Grand potential of free fermions on the Lieb lattice with two types of bond at T = 1/2

The infinite Lieb lattice has sites A, B and C in each cell (r₁,r₂). With a bare letter meaning cell 0, the bonds of type 1 are the translates of A–B and A–B(−1,0); those of type 2 are the translates of A–C and A–C(0,−1). Spinless fermions hop with the one-particle matrix h, whose elements are −2 on type 1 and −1 on type 2, with site energies 2 on A and 0 on B, C measured from the chemical potential. With Boltzmann's constant 1, bound W = 1/3 − T ln 2 − Ω, where Ω is the grand potential per site.

Bounds are rounded outwards (lower ones down, upper ones up), and the gaps between them come from the printed numbers.

Over h's eigenvalues ε, Ω = ⟨ε⟩/2 − T⟨ln 2cosh(ε/2T)⟩. So W is the mean of g(x) = (1/2) ln cosh(√x) over the spectrum of x = h². As a sum of T ln(1 + x/ν²) over Matsubara frequencies ν, g has derivatives of alternating sign. The absolute entries of h map the site weights (3, 2, 1) to (16, 12, 6), at most 6 times as much, so x ≤ 36.

Summing the squares in a row of hᵏ gives the diagonal of h²ᵏ.
At A, h²: 3×2² + 2×1² = 14; h⁴: 14² + 4×4² + 2×2² + 2×1² = 270; h⁶: 48² + 2×36² + 2×16² + 2×15² + 2×8² + 6×4² + 4×2² + 2×1² = 6100; h⁸: 270² + 4×128² + 2×52² + 4×32² + 6×16² + 8×8² + 2×4² + 2×1² = 150022.
At B, h²: 2×2² = 8; h⁴: 8² + 4×4² + 4×2² = 144; h⁶: 2×36² + 16² + 4×8² + 4×4² + 4×2² = 3184; h⁸: 144² + 2×128² + 2×88² + 4×38² + 2×32² + 2×16² + 10×8² + 4×4² + 4×2² = 78048.
At C, h²: 2×1² = 2; h⁴: 7×2² + 2×1² = 30; h⁶: 2×15² + 9×4² + 2×2² + 2×1² = 604; h⁸: 2×52² + 4×38² + 30² + 6×16² + 6×8² + 6×4² + 4×2² + 2×1² = 14118.

For k = 0, 1, …, the moments mₖ = ⟨xᵏ⟩ begin 1, 8, 148, 3296, 242188/3, 6247984/3, 55411144, 1504426624. The means of (36 − x)xᵏ begin 28, 140, 2032, 113780/3, 2470784/3, 19564664.

A Gauss, Radau or Lobatto rule replaces the spectrum by a few weighted nodes with the same moments up to order K, fixing none, one or both ends of x's range as nodes. The others are the roots of a polynomial that is orthogonal under the weight which vanishes at those ends. The rule integrates a Hermite interpolant of g, whose remainder has one sign, so rules with a node at 0 give lower bounds and the others upper bounds.
K = 1: Lobatto gives (7/9) g(0) + (2/9) g(36), so W ≥ 0.589.
   Gauss gives g(8), so W ≤ 1.070.
K = 2: Radau gives (21/37) g(0) + (16/37) g(37/2), so W ≥ 0.780.
   Radau gives (28/31) g(5) + (3/31) g(36) ≈ 0.702 + 0.257, so W ≤ 0.959.
K = 3: Lobatto gives (259/508) g(0) + 0.4489 g(508/35) + (31/752) g(36) ≈ 0 + 0.700 + 0.109, so W ≥ 0.809.
   Gauss, from the roots of 7x² − 176x + 372, gives 0.7232 g((88 − 2√1285)/7) + 0.27683 g((88 + 2√1285)/7) ≈ 0.3179 + 0.5652, so W ≤ 0.884.
K = 4: Radau, from the roots of 837x² − 29630x + 203311, gives 0.4434 g(0) + 0.3887 g(9.310) + 0.16793 g(26.090) ≈ 0 + 0.4587 + 0.3707, so W ≥ 0.829.
   Radau, from the roots of 6993x² − 145775x + 221383, gives 0.6595 g(1.649) + 0.31820 g(19.197) + 0.02233 g(36) ≈ 0.2192 + 0.5868 + 0.0593, so W ≤ 0.866.
K = 5: Lobatto, from the roots of 664149x² − 21507900x + 132250679, gives 0.4288 g(0) + 0.3703 g(8.251) + 0.1928 g(24.13) + 0.008112 g(36) ≈ 0 + 0.4041 + 0.4067 + 0.0215, so W ≥ 0.832.
   Gauss, from the roots of 270441x³ − 10775556x² + 95910011x − 63871336, gives 0.5405 g(0.7237) + 0.3217 g(12.06) + 0.1378 g(27.06) ≈ 0.088 + 0.447 + 0.311, so W ≤ 0.846.

Gaps are relative to the last row's midpoint, W ≈ 0.837, and some odd K are skipped.
K | W ≥ | W ≤ | gap/W
6 | 0.8352 | 0.8422 | 0.84%
7 | 0.8360 | 0.8392 | 0.38%
8 | 0.8367 | 0.8385 | 0.22%
10 | 0.83714 | 0.83758 | 0.053%
12 | 0.83723 | 0.83735 | 0.014%
14 | 0.837260 | 0.837291 | 0.0037%
16 | 0.8372666 | 0.8372748 | 0.00098%
18 | 0.8372685 | 0.8372708 | 0.00027%
20 | 0.83726907 | 0.83726973 | 7.9×10⁻⁵%
These rules and 20 exact moments took 0.2 s. The high-temperature series begins 2 − 37/6 + 1648/45 − 1029299/3780 ≈ −239.8, with growing terms. At K = 8, knowing only x ≤ 72 gives W ≤ 0.8389, and having no ceiling W ≤ 0.8392, which multiply the gap by 1.2 and 1.4.

The derivatives of ½√x tanh(√x/2T) and of √x alternate too. At K = 20, the first gives the energy −0.7088501 ≤ ⟨H − μN⟩ ≤ −0.7088426 per site, hence for the entropy s = (⟨H − μN⟩ − Ω)/T, 0.283318 ≤ s ≤ 0.283335. The second gives −0.741 ≤ Ω ≤ −0.723 at T = 0.